Thermal correlation of the spin-½ Heisenberg antiferromagnet on the square lattice with two types of bond at T = 20

The infinite square lattice has a site at each integer (x,y). Sites that differ by (1,0) share a bond of type 1, and those that differ by (0,1) share a bond of type 2. Each site has Pauli matrices σ = (X, Y, Z), and H is the sum of σᵢ·σⱼ over bonds of type 1 and 2 σᵢ·σⱼ over bonds of type 2. Bound ⟨Z₁Z₂⟩, where spin 1 is on the site at (0,0) and spin 2 is on the site at (0,1), in any equilibrium state at temperature T = 20 that has all of H's symmetries.

Bounds are rounded outwards (lower ones down, upper ones up), unless marked "about". Gaps come from the printed numbers.

In equilibrium no local operator a can lower the free energy, which gives the energy–entropy balance ⟨a†[H,a]⟩/T ≥ ⟨a†a⟩ ln(⟨a†a⟩/⟨aa†⟩). The right side is convex, and so at least its tangent (1 + t)⟨a†a⟩ − c⟨aa†⟩ whenever c ≥ eᵗ.

Number the nearby sites 3 = (1,0), 4 = (−1,0), 5 = (0,−1), 6 = (1,1), 7 = (−1,1), 8 = (0,2). Then [H, Z₁] = −2iY₁X₃ − 2iY₁X₄ + 2iX₁Y₃ + 2iX₁Y₄ − 4iY₁X₂ − 4iY₁X₅ + 4iX₁Y₂ + 4iX₁Y₅, and so on. Symmetry, with complex conjugation, reduces the averages needed below to m₁ = ⟨Z₁Z₂⟩, m₂ = ⟨Z₁Z₃⟩, m₃ = ⟨Z₂Z₃⟩ and m₄ = ⟨Z₂Z₅⟩. Each inequality is scaled to whole numbers.

For a lower bound:
a = X₂ − X₁ − iY₁Z₂ + iZ₁Y₂ has ⟨a†a⟩ = 4 − 12m₁, ⟨aa†⟩ = 4 + 4m₁ and ⟨a†[H,a]⟩ = 32 − 144m₁ − 48m₂ + 48m₃ + 48m₄, and with t = 1, c = 11/4 gives 23 + 139m₁ − 12m₂ + 12m₃ + 12m₄ ≥ 0.
The positive operator (1 − X₂X₅)(1 − Y₂Y₅) gives 1 − 3m₄ ≥ 0.
The positive operator (1 − X₂X₃)(1 + X₁X₃) gives 1 − m₁ + m₂ − m₃ ≥ 0.
Added with weights 1, 4, 11, these make 38 + 128m₁ − m₂ + m₃ ≥ 0. As no m exceeds 1 in size, m₁ ≥ −5/16, about −0.313.

For an upper bound:
a = X₁X₂ + Y₁Y₂ + Z₁Z₂ has ⟨a†a⟩ = 3 − 6m₁, ⟨aa†⟩ = 3 − 6m₁ and ⟨a†[H,a]⟩ = −48m₁ − 48m₂ + 48m₃ + 48m₄, and with t = 0, c = 1 gives −m₁ − m₂ + m₃ + m₄ ≥ 0.
a = X₂ − X₁ + iY₁Z₂ − iZ₁Y₂ has ⟨a†a⟩ = 4 + 4m₁, ⟨aa†⟩ = 4 − 12m₁ and ⟨a†[H,a]⟩ = −32 − 80m₁ − 48m₂ − 16m₃ − 16m₄, and with t = 1/4, c = 9/7 gives −51 − 855m₁ − 84m₂ − 28m₃ − 28m₄ ≥ 0.
Added with weights 19, 1, these make −51 − 874m₁ − 103m₂ − 9m₃ − 9m₄ ≥ 0. As no m exceeds 1 in size, m₁ ≤ 35/437, about 0.080.

Imposing this for every a on k connected sites, at 12 equally spaced t up to ±0.55, with stationarity and positive density matrices on k + 1 sites, is a semidefinite program. Gaps are relative to the size of a 14-site cluster's uncertified −0.11.
k | shapes of k sites | unknown averages | m₁ ≥ | m₁ ≤ | gap | time
1 | 1 | 2 | −1.000 | 0.334 | 1213% | 0.09 s
2 | 2 | 5 | −0.235 | −0.064 | 155% | 0.2 s
3 | 3 | 43 | −0.150 | −0.082 | 62% | 2 s

At k = 3, the range is [−0.667, 0.334] without the balance inequalities, [−0.386, −0.080] with only the negative t, [−0.150, −0.069] with only the positive t, and [−0.155, −0.081] with four t up to ±0.45. Leaving out stationarity changes neither end by as much as 0.001. At other temperatures, with the t spaced to suit, it is [−0.028, −0.024] at T = 80, [−0.060, −0.046] at T = 40, [−0.421, −0.112] at T = 10 and [−0.640, −0.094] at T = 5.